Proving Temple's hypothesis for ¹Ag, ³B₃u and ¹B₃u in He₅⁸⁺ (flat bow tie, R = 1.25 bohr)

Two electrons move in the continuum around fixed nuclei: the equilateral triangles He(1)–He(2)–He(3) and He(1)–He(4)–He(5), of side R, point in opposite directions from He(1), in one plane, with He(2) on the same side as He(4), where R = 1.25. In atomic units Ĥ = h₁ + h₂ + 1/r₁₂, with h = −∇²/2 − 2/r_He(1) − 2/r_He(2) − 2/r_He(3) − 2/r_He(4) − 2/r_He(5). Energies omit the nuclear repulsion, 6·4/1.25 + 2·4/2.165 + 2·4/2.5 ≈ 26.095. The point group is D2h, with He(1) at (0, 0, 0) and He(2) at (−1.08, 0.63, 0) and the others placed by symmetry. In each of the sectors ¹Ag (totally symmetric), ³B₃u (transforming like x) and ¹B₃u, the levels are E₀ ≤ E₁ ≤ …, with each multiplet counted once. How much repulsion must a bound on E₁ keep for Temple's inequality to bound E₀?

Bounds are rounded outwards (lower ones and ρ down, upper ones up). Gaps and widths come from the printed numbers, and the gaps are rounded up.

For a normalized ψ of K symmetrized correlated Gaussians, λ = ⟨Ĥ⟩ is an upper bound and r = (Ĥ − λ)ψ is the residual. If λ < ρ ≤ E₁, then (Ĥ − E₀)(Ĥ − ρ) ≥ 0, which gives Temple's E₀ ≥ λ − ‖r‖²/(ρ − λ). Even with half its kinetic energy, h is certified to stay above −11.3. So with T the electrons' kinetic energy and any s > 0, Ĥ + c ≥ (T + s)/2 for c = 22.6 + s/2. Dividing the product by Ĥ + c discounts the residual's short wavelengths, and gives the weighted bound E₀ ≥ λ − μ(ρ + c)/(ρ − λ) for a certified μ ≥ 2⟨r|(T + s)⁻¹|r⟩. Both norms are rounded up far enough to cover the rounding of λ.

The states of h below −2.79 are counted by the eigenvalues above 1 of its Birman–Schwinger kernel. Expanding that in 1925 Sturmians, with a bound on the rest, shows that eigenvalue number 21 is at most 0.957, so there are only 20: 5×ag + 4×b₃u + 3×b₂u + 2×b₁g + 3×b₁u + b₂g + b₃g + au. Gaussian orbitals |i⟩ approximate those, and ag + b₂g + b₃u + b₂u more, marked °, allow for correlation. Bounds on their residuals prove h ≥ Σ eᵢ|i⟩⟨i| − 2.79(1 − P), where P projects on all 24. These are the main ones used below, with their radius about the centre of charge, their mean inverse distance from each kind of centre (which shows where they sit) and their e:

orbital | √⟨r²⟩ | ⟨1/r_He(1)⟩ | ⟨1/r_He(2)⟩ | e
1ag | 0.859 | 1.91 | 0.87 | −8.547
1b₃u | 1.26 | 0.92 | 1.02 | −7.339
1b₂u | 1.30 | 0.90 | 0.94 | −6.315
2ag | 1.31 | 1.43 | 0.94 | −6.162
1b₁g | 1.4 | 0.78 | 1.03 | −5.842
3ag | 1.7 | 0.80 | 0.62 | −4.288
2b₂u | 1.5 | 0.83 | 0.79 | −3.942
2b₃u | 1.9 | 0.76 | 0.65 | −3.894
5ag | 2.4 | 0.69 | 0.53 | −3.272
4b₃u | 2.1 | 0.58 | 0.58 | −3.044
5b₃u° | 1.8 | 1.00 | 0.81 | −2.135

Without repulsion a configuration has its bare energy, the sum of its e. A state with an electron outside P is only known to lie above −8.547 − 2.79 = −11.337, a ceiling on every bound from these orbitals. Bazley's projection restores part of the repulsion: by Cauchy–Schwarz, 1/r₁₂ is at least the operator that is (Q r₁₂ Q)⁻¹ on a set Q of configurations and 0 elsewhere, so that replacement lowers every level. A bound is set either by an eigenvalue of the matrix inside Q or by something left outside. Q starts from the lowest two configurations. Each later step adds the lowest one outside if that holds the bound down, and otherwise the one that gains most at that step. The first few give a certificate: with their bare energies D on a diagonal and a rounded matrix M ≥ Q r₁₂ Q, completing squares in D + M⁻¹ − x leaves as many negative ones as there are eigenvalues below x. That is done with the exact M⁻¹ and shown rounded, without terms under 0.0005, and rounding M and x can leave it a little below the table's row for the same configurations. The conclusions use each table's last row, and not these short certificates. Each table also shows how far below λ the two bounds on E₀ fall with that ρ, rounded up.

¹Ag has 6·7/2 (ag⊗ag) + 5·6/2 (b₃u⊗b₃u) + 4·5/2 (b₂u⊗b₂u) + 2·3/2 (b₁g⊗b₁g) + 3·4/2 (b₁u⊗b₁u) + 2·3/2 (b₂g⊗b₂g) + 1·2/2 (b₃g⊗b₃g) + 1·2/2 (au⊗au) = 60 configurations. With K = 128 (55 s), λ = −15.993596, ‖r‖² = 0.318, s = 5, c = 25.1 and μ = 4.58×10⁻⁵.

added to Q | its bare energy | ρ set by | ρ | ρ − λ | Temple gap | weighted gap
nothing |  | 1ag 2ag | −14.709 | 1.284596 | 0.248 | 0.000371
(1ag)² | −8.547 − 8.547 = −17.094 | 1ag 2ag | −14.709 | 1.284596 | 0.248 | 0.000371
1ag 2ag | −8.547 − 6.162 = −14.709 | (1b₃u)² | −14.678 | 1.315596 | 0.242 | 0.000363
(1b₃u)² | −7.339 − 7.339 = −14.678 | Q's matrix | −14.105 | 1.888596 | 0.169 | 0.000267
(2ag)² | −6.162 − 6.162 = −12.324 | Q's matrix | −14.066 | 1.927596 | 0.165 | 0.000263
1b₃u 2b₃u | −7.339 − 3.894 = −11.233 | Q's matrix | −14.052 | 1.941596 | 0.164 | 0.000261
2ag 5ag | −6.162 − 3.272 = −9.434 | Q's matrix | −14.047 | 1.946596 | 0.164 | 0.000261
all 60 |  | Q's matrix | −14.010 | 1.983596 | 0.161 | 0.000257

Dropping the repulsion already gives ρ > λ. For the first three, with x = −14.105:

rows of M | rows of M⁻¹, to four decimals | diagonal of D + M⁻¹ − x
1.100  −0.340  0.262 | 1.0013  0.2184  −0.1039 | −1.9877
−0.340  1.351  −0.437 | 0.2184  0.8592  0.1980 | 0.2552
0.262  −0.437  1.607 | −0.1039  0.1980  0.6931 | 0.1201

The quadratic form is about −1.988(v₁ − 0.110v₂ + 0.052v₃)² + 0.279(v₂ + 0.668v₃)² + 0.0007v₃². Outside Q nothing is below 1ag 3ag at −12.835, so E₁ ≥ −14.105.

³B₃u has 6·5 (ag⊗b₃u) + 4·2 (b₂u⊗b₁g) + 3·2 (b₁u⊗b₂g) + 1·1 (b₃g⊗au) = 45 configurations. With K = 128 (61 s), λ = −15.221300, ‖r‖² = 0.284, s = 5, c = 25.1 and μ = 3.22×10⁻⁵.

added to Q | its bare energy | ρ set by | ρ | ρ − λ | Temple gap | weighted gap
nothing |  | 1b₃u 2ag | −13.501 | 1.720300 | 0.166 | 0.000218
1ag 1b₃u | −8.547 − 7.339 = −15.886 | 1b₃u 2ag | −13.501 | 1.720300 | 0.166 | 0.000218
1b₃u 2ag | −7.339 − 6.162 = −13.501 | Q's matrix | −12.963 | 2.258300 | 0.126 | 0.000174
2ag 2b₃u | −6.162 − 3.894 = −10.056 | Q's matrix | −12.934 | 2.287300 | 0.125 | 0.000172
2ag 5b₃u° | −6.162 − 2.135 = −8.297 | Q's matrix | −12.926 | 2.295300 | 0.124 | 0.000171
1b₃u 5ag | −7.339 − 3.272 = −10.611 | Q's matrix | −12.922 | 2.299300 | 0.124 | 0.000171
2ag 4b₃u | −6.162 − 3.044 = −9.206 | Q's matrix | −12.919 | 2.302300 | 0.124 | 0.000171
all 45 |  | Q's matrix | −12.910 | 2.311300 | 0.123 | 0.000170

Dropping the repulsion already gives ρ > λ. For the first three, with x = −12.935:

rows of M | rows of M⁻¹, to four decimals | diagonal of D + M⁻¹ − x
1.672  −0.462  −0.074 | 0.6447  0.1602  0.0539 | −2.3063
−0.462  2.019  −0.476 | 0.1602  0.5605  0.1210 | −0.0055
−0.074  −0.476  2.302 | 0.0539  0.1210  0.4612 | 3.3402

The quadratic form is about 3.340(v₃ + 0.016v₁ + 0.036v₂)² − 2.307(v₁ − 0.069v₂)² + 0.0010v₂². Outside Q nothing is below 1ag 2b₃u at −12.441, so E₁ ≥ −12.935, against the table's −12.934.

¹B₃u has 6·5 (ag⊗b₃u) + 4·2 (b₂u⊗b₁g) + 3·2 (b₁u⊗b₂g) + 1·1 (b₃g⊗au) = 45 configurations. With K = 128 (57 s), λ = −14.851609, ‖r‖² = 0.336, s = 5, c = 25.1 and μ = 5.76×10⁻⁵.

added to Q | its bare energy | ρ set by | ρ | ρ − λ | Temple gap | weighted gap
nothing |  | 1b₃u 2ag | −13.501 | 1.350609 | 0.249 | 0.000495
1ag 1b₃u | −8.547 − 7.339 = −15.886 | 1b₃u 2ag | −13.501 | 1.350609 | 0.249 | 0.000495
1b₃u 2ag | −7.339 − 6.162 = −13.501 | Q's matrix | −12.682 | 2.169609 | 0.155 | 0.000330
1b₃u 5ag | −7.339 − 3.272 = −10.611 | Q's matrix | −12.667 | 2.184609 | 0.154 | 0.000328
1b₂u 1b₁g | −6.315 − 5.842 = −12.157 | Q's matrix | −12.658 | 2.193609 | 0.154 | 0.000327
1b₁g 2b₂u | −5.842 − 3.942 = −9.784 | Q's matrix | −12.649 | 2.202609 | 0.153 | 0.000326
1ag 5b₃u° | −8.547 − 2.135 = −10.682 | Q's matrix | −12.644 | 2.207609 | 0.153 | 0.000325
all 45 |  | Q's matrix | −12.611 | 2.240609 | 0.150 | 0.000322

Dropping the repulsion already gives ρ > λ. For the first three, with x = −12.669:

rows of M | rows of M⁻¹, to four decimals | diagonal of D + M⁻¹ − x
1.149  −0.156  −0.019 | 0.8861  0.1142  0.0181 | −2.3309
−0.156  1.250  −0.247 | 0.1142  0.8307  0.0834 | −0.0013
−0.019  −0.247  2.487 | 0.0181  0.0834  0.4105 | 2.4685

The quadratic form is about 2.469(v₃ + 0.007v₁ + 0.034v₂)² − 2.331(v₁ − 0.049v₂)² + 0.0014v₂². Outside Q nothing is below 1ag 2b₃u at −12.441, so E₁ ≥ −12.669, against the table's −12.667.

Below, E₀ is enclosed by λ and the smallest gap. Separate Ritz calculations bound E₁ from above. The width of E₀'s enclosure is given relative to the ionization energy (the ion's ground energy, from a separate trial function, less this level's upper bound: −8.545 + 15.993 = 7.448 for ¹Ag, −8.545 + 15.221 = 6.676 for ³B₃u, −8.545 + 14.851 = 6.306 for ¹B₃u).

sector | leading configurations of E₀ → E₁ (uncertified) | E₀ | width | E₁ | E₁ − E₀
¹Ag | (1ag)² (96%) → (1b₃u)² (72%) | [−15.993853, −15.993596] | 0.0035% | [−14.01, −13.959] | [1.983, 2.035]
³B₃u | 1ag 1b₃u (99%) → 1b₃u 2ag (99%) | [−15.221470, −15.221300] | 0.0025% | [−12.91, −12.884] | [2.311, 2.338]
¹B₃u | 1ag 1b₃u (98%) → 1b₃u 2ag (93%) | [−14.851931, −14.851609] | 0.0051% | [−12.611, −12.521] | [2.240, 2.331]

The second Ritz value of ψ's Gaussians, −13.952 in ¹Ag, is above E₁ and would be a false ρ. The lowest triplet is ³B₃u, as the same methods give ³B₂u ≥ −14.179, ³Ag ≥ −13.997, ³B₁g ≥ −13.720 and at least −13.077 in every other sector.